Jaynes–Cummings–Hubbard model on the simple cubic lattice at filling 1/2

Each site of the infinite simple cubic lattice holds any number of photons a, and one two-level atom with lowering operator σ, so that n = a†a + σ†σ counts excitations. A site has 6 neighbours.
H = −Σ_⟨ij⟩ K_ij + Σ u_i, with K_ij = a_i†a_j + h.c. and u = −60σ†σ − 60(a†σ + σ†a).
Bound e, the lowest energy per site at mean density ⟨n⟩ = 1/2.

Bounds and percentage ranges are rounded outwards (lower ends down, upper ends up), and the tail's coefficients down. Gaps and other percentages come from the printed numbers.

Anderson's bound writes H as a sum of overlapping cluster Hamiltonians h, each at least its lowest level. A chemical potential handles the density: replacing u by v = u + 96n shifts e by 48. Each h conserves N = Σ n, so small N can be diagonalized (levels at or near the minimum are rounded down, to certified floors). For the tail of large N, h is bounded by a sum of one-site floors, since ±K_ij ≤ n_i + n_j, and a tangent to the lower polariton, −30 − √(900 + 3600n), gives u ≥ −14283/196 − (1200/49)n.
A bond has h = −K₁₂ + (1/6)(v₁ + v₂). On |σ, σ⟩, |a, σ⟩, |a, a⟩, |aσ, 0⟩, |a², 0⟩ (symmetrized) it is [12, −10√2, 0, 0, 0; −10√2, 22, −10√2, −1, 0; 0, −10√2, 32, 0, −2; 0, −1, 0, 22, −10√2; 0, 0, −2, −10√2, 32]. For N = 0…2 the lowest levels are 0, −0.4659, −0.417. For whole n the floor is (535/49)n − 12.146 ≥ 10n − 12.146 on each end, so h ≥ 10N − 24.292, which is at least 5.708 from N = 3 on. So e ≥ −48 + 3 × (−0.4659) ≥ −49.398.

Trial states bound e from above. The best Gutzwiller product of one-site states that was found has probabilities P(0), P(1), … ≈ 0.500, 0.500, <0.001, … with |⟨a⟩| = 0.28 and |⟨σ⟩| = 0.43. From its unrounded amplitudes, on-site energy −48.509 and hopping −0.476 give e ≤ −48.985. Products of clusters of 2 sites, holding 1/6 of the bonds, give −48.989. Those of 4 sites, holding 1/3 of the bonds, give −48.993.

In the table, a cluster's bonds first have equal weights within a class, each with its share of its ends. Then each u, n and bond gets its own weight. The chemical potential is optimized for every entry. Sectors up to the listed N are certified one by one, on symmetric states, which hold the lowest level by Perron–Frobenius. A star is all the bonds at one site. Gaps from the reweighted bounds to −48.993 are relative to T = 0.484, the size of the hopping energy in the cluster product.
clusters | sites | N ≤ | states in the largest sector | e ≥ (equal) | e ≥ (reweighted) | gap | seconds
bonds | 2 | 18 | 37 | −49.398 | −49.398 | 84% | 0.06
pairs of adjacent bonds | 3 | 5 | 56 | −49.166 | −49.166 | 36% | 0.2
4-rings | 4 | 6 | 99 | −49.164 | −49.164 | 35% | 0.1
two 4-rings on one bond | 6, 6 | 9 | 8988 | −49.114 | −49.100 | 22% | 2
stars | 7 | 15 | 10598 | −49.063 | −49.063 | 14% | 3

For the stars, leaving the weights of n or of u unoptimized gives −49.063 or −49.063. With all weights free, also making equivalent sites agree on every P(n) up to n = 4 gives −49.062. At the reweighted optimum (−49.063) the 7-site cluster has N = 3 and 4 with weights 0.50 and 0.50, and P(n) ≈ 0.501, 0.499, <0.001, … on a site of degree 6, against 0.500, 0.500, <0.001, … in the cluster product. Thus −49.062 ≤ e ≤ −48.993, and the Gutzwiller bound is too high by 1.6% to 16% of T.

With the hopping scaled by s, using reweighted 4-rings:
s | e ≥ | Gutzwiller e ≤
1/4 | −48.690 | −48.646
1/2 | −48.843 | −48.755
3/4 | −49.001 | −48.868
5/4 | −49.331 | −49.106
3/2 | −49.502 | −49.232
2 | −49.861 | −49.497
As e is concave in s, the true hopping energy at s = 1 is at least (−49.861 + 48.993)/1 = −0.868 and at most (−48.993 + 48.69)/0.75 = −0.404.